The low levels of Be₄H¹⁶⁺ as a piece of the face-centred cubic lattice

Nuclei 1–5, of charges 4, 4, 1, 4, 4, are fixed at (0,1,1), (1,0,1), (1,1,0), (1,2,1) and (2,1,1), in units of 0.8/√2. An electron in ℝ³, at distances r₁, …, r₅ from them, has H = −½Δ − 4/r₁ − 4/r₂ − 1/r₃ − 4/r₄ − 4/r₅ in atomic units. Which levels lie below −11.52, and in what order?

Bounds are rounded outwards (lower ones down, upper ones up). Gaps come from the printed bounds.

The point group C₄v makes the sites within {1,2,4,5} equivalent. Its 5 symmetry sectors are named here by a function that belongs to each, about the centroid, (s) being the invariant one and φ the azimuth; (x,y) is 2-fold. The second level of (s) is called 2(s). One s orbital on each of the 5 sites spans 2×(s), (x,y) and (x²−y²), and the 15 p orbitals span 3×(s), 4×(x,y), (xy), 2×(x²−y²) and (sin 4φ).

The table gives the distances Rᵢⱼ and, from their unrounded values, the potential of the other charges Zⱼ and ⟨H⟩ (rounded up) in each nucleus's own 1s orbital.
site | to 1 | to 2 | to 3 | to 4 | to 5 | Σ Zⱼ/Rᵢⱼ | 1s energy
1 | 0 | 0.8 | 0.8 | 0.8 | 1.13 | 14.8 | −22.7
3 | 0.8 | 0.8 | 0 | 0.8 | 0.8 | 20.0 | −13.2

By Birman–Schwinger, the levels below −(4.8)²/2 are as many as the eigenvalues above 4.8 of Σ ZᵢPᵢₙ/n, where Zᵢ is site i's charge and Pᵢₙ projects on its shell n of Sturmians (hydrogen orbitals with exponent 4.8) in the inner product of −½Δ + 11.52. Past shell N, replacing 1/n by 0 can only lower that count, and by 1/(N+1) only raise it. The larger count is finite once 17/(N+1) < 4.8, from N = 3 on. Interval arithmetic gives these numbers of levels in each sector, and of states in all:
N | (s) | (x,y) | (xy) | (x²−y²) | others | states | time
2 | ≥1 | ≥0 | ≥0 | ≥0 | ≥0 | ≥1 | 10 ms
3 | 2–6 | 1–5 | 0–1 | 0–3 | 0–1 | 4–21 | 30 ms
4 | 3–4 | 1–3 | 0–1 | 1 | 0 | 6–12 | 40 ms
6 | 4 | 2 | 1 | 1 | 0 | 10 | 50 ms
So exactly 10 states, not counting spin, lie below −11.52.

Moving the exponent from 4.8 until a count changes encloses each level E.
level | N=4 (0.2 s) | N=8 (0.3 s) | N=13 (3.7 s) | functions | last gap/(−E)
1(s) | [−26.8, −24.3] | [−25.90, −25.59] | [−25.814, −25.740] | 607 | 0.3%
2(s) | [−17.0, −15.4] | [−16.592, −16.539] | [−16.577, −16.565] | 607 | 0.07%
3(s) | [−15.8, −11.5] | [−14.45, −14.21] | [−14.379, −14.329] | 607 | 0.3%
4(s) | [−13.4, −10.1] | [−12.51, −12.28] | [−12.427, −12.372] | 607 | 0.4%
1(x,y) | [−24.1, −19.1] | [−22.48, −21.95] | [−22.32, −22.17] | 1022 | 0.7%
2(x,y) | [−13.4, −9.6] | [−12.327, −12.260] | [−12.312, −12.301] | 1022 | 0.09%
1(xy) | [−14.1, −10.0] | [−13.575, −13.509] | [−13.559, −13.547] | 464 | 0.09%
1(x²−y²) | [−22.2, −13.0] | [−19.57, −18.72] | [−19.31, −19.06] | 555 | 1%
Of 21 pairs of levels in different sectors, these columns order 10, 20 and 21. N = 13 proves 1(s) < 1(x,y) < 1(x²−y²) < 2(s) < 3(s) < 1(xy) < 4(s) < 2(x,y).

The first excitation, to 1(x,y), costs between 3.42 and 3.65.

With all lengths times 2, N = 13 gives 1(s) in [−15.98, −15.54], 1(x,y) in [−15.69, −15.16], 1(x²−y²) in [−15.46, −14.86], 2(s) in [−11.40, −11.18], 3(s) in [−10.245, −10.223], 1(xy) in [−9.647, −9.624], 4(s) in [−8.469, −8.402] and 2(x,y) in [−9.55, −9.33]. So on the way 4(s) crosses 2(x,y).